Two-sided bounds on the ionization energies of MgSe

MgSe has a bond of 2.27 Å, with z pointing from Mg to Se. Ĥ is the Coulomb Hamiltonian of 8 electrons (38 more are frozen) in 8 orbitals: 10σ² 11σ² 5π⁴ of Hartree–Fock (RHF) in cc-pVTZ, and the 4 virtual combinations closest to the ANO-RCC-MB space. Its rounded integrals define a finite-basis problem, not the continuum one. Energies are in eV, with totals counted from E(RHF) = −2599.495 Eh. The Fock levels are 10σ −21.11 (83% on Se), 11σ −9.00 (67% on Se), 5π −7.79 (89% on Se), 12σ −1.25 (80% on Mg), 6π 2.15 (89% on Mg) and 13σ 6.64 (70% on Mg). Percentages are uncertified weights of orbitals on atoms and, below, of vectors in excitations i → a of the RHF determinant (only the largest are listed).

ψ is the lowest of 492 ¹A₁ states (in C₂v). Bound the vertical ionization energies I₁ ≤ I₂ ≤ …, counted within each symmetry, to ²B₂ and ²A₁ states of MgSe⁺ in the same orbitals, with trial spaces of up to n + 1 holes and n particles (1h, 2h1p, …) and sharp floors under higher levels. Bounds are rounded outwards. Widths are taken from the printed bounds; other table entries, intermediate steps and diagnostics use unrounded values.

As exceptions, the intervals for I + ε and comparisons between bounds come from the printed numbers. In the tables, the Ritz value θ₁ is an upper bound, and so is rounded up.

A converged Temple bound fixes ψ's energy at −1.2718. Counted from there, Ritz values θ_j are upper bounds on I_j. Let W be the Gram matrix of their residuals, with W₁₁ = σ₁². Let β_m be level m + 1, rounded down after an untimed diagonalization and proved by a Cholesky factorization, so that I_(m+1) ≥ β_m. If θ_m < β_m, the eigenvalues of the m×m matrix θ_j δ_jk − W_jk/√((β_m − θ_j)(β_m − θ_k)) are lower bounds on I₁ to I_m (Lehmann; Temple for m = 1).

²B₂ has 588 states, beginning with 89% 5π hole, 77% 11σ 5π → 12σ, 54% 11σ 5π → 12σ and 56% 5π² → 6π, and β₁ = 11.11, β₂ = 11.98 and β₃ = 12.89. The bare 5π hole has θ = 7.793 + 1.272, and 51% of its variance is from 2h1p terms; its largest part is 21% 11σ 5π → 12σ. At 3h2p, θ₁ = 7.559, θ₂ = 11.262, W₁₁ = 3.077, W₂₂ = 4.458 and |W₁₂| = 0.6925. Temple gives I₁ ≥ 7.559 − 3.077/(11.11 − 7.559) ≈ 6.69. For m = 2 the diagonal is 7.559 − 3.077/4.421 = 6.86 and 11.262 − 4.458/0.718 = 5.05, and the coupling 0.6925/√(4.421×0.718) = 0.389, so I₁ ≥ 4.97 and I₂ ≥ 6.94.
space | size | ms | θ₁ | σ₁ | I₁ ≥ (m = 1) | I₁ ≥ (m = 2) | I₁ ≥ (m = 3) | I₂ without β₁
1h | 1 | 0.8 | 9.07 | 5.75 | −7.13 | – | – | –
2h1p | 17 | 1 | 7.76 | 2.52 | 5.86 | – | – | ≤ 12.71
3h2p | 103 | 2 | 7.56 | 1.75 | 6.69 | 4.97 | 1.57 | [6.96, 11.27]
4h3p | 294 | 6 | 7.453 | 0.630 | 7.344 | 7.365 | 7.378 | [10.82, 11.13]
5h4p | 485 | 19 | 7.4449 | 0.123 | 7.4407 | 7.4415 | 7.4421 | [11.101, 11.120]
6h5p | 571 | 31 | 7.4447 | 0.0361 | 7.4443 | 7.4444 | 7.4444 | [11.1189, 11.1193]
At 5h4p, m = 3 is 1.5 times as tight as Temple. At 3h2p, m = 3 is 6.9 times looser than Temple.

²A₁ has 616 states, beginning with 92% 11σ hole, 74% 5π² → 12σ, 69% 5π² → 12σ and 52% 11σ² → 12σ, and β₁ = 10.50, β₂ = 11.13 and β₃ = 13.55. The bare 11σ hole has θ = 8.996 + 1.272, and 51% of its variance is from 2h1p terms; its largest part is 13% 11σ 5π² → 6π². At 2h1p, Temple gives I₁ ≥ 9.512 − 2.414²/(10.50 − 9.512) ≈ 3.61.
space | size | ms | θ₁ | σ₁ | I₁ ≥ (m = 1) | I₁ ≥ (m = 2) | I₁ ≥ (m = 3)
1h | 2 | 1 | 10.27 | 4.63 | −81.78 | – | –
2h1p | 22 | 2 | 9.52 | 2.41 | 3.61 | – | −392
3h2p | 112 | 3 | 9.32 | 1.61 | 7.13 | −3.52 | 8.55
4h3p | 308 | 8 | 9.234 | 0.534 | 9.007 | 9.082 | 9.166
5h4p | 504 | 23 | 9.2280 | 0.134 | 9.2138 | 9.2185 | 9.2238
6h5p | 594 | 35 | 9.2278 | 0.0399 | 9.2264 | 9.2269 | 9.2273
At 5h4p, m = 3 is 3.4 times as tight as Temple. At 2h1p, m = 3 is 68 times looser than Temple.

The best bounds, including those from β, compare with Koopmans' theorem (ε is the Fock level, as rounded) as follows, for the distinct tabulated levels enclosed to within 2 eV:
state | largest part | I | width/I | Koopmans' −ε | I + ε
1 ²B₂ | 89% 5π hole | [7.4444, 7.4447] | 0.0040% | 7.79 | [−0.3456, −0.3453]
1 ²A₁ | 92% 11σ hole | [9.2273, 9.2278] | 0.0054% | 9.00 | [0.2273, 0.2278]
2 ²B₂ | 77% 11σ 5π → 12σ | [11.1189, 11.1193] | 0.0036% | – | –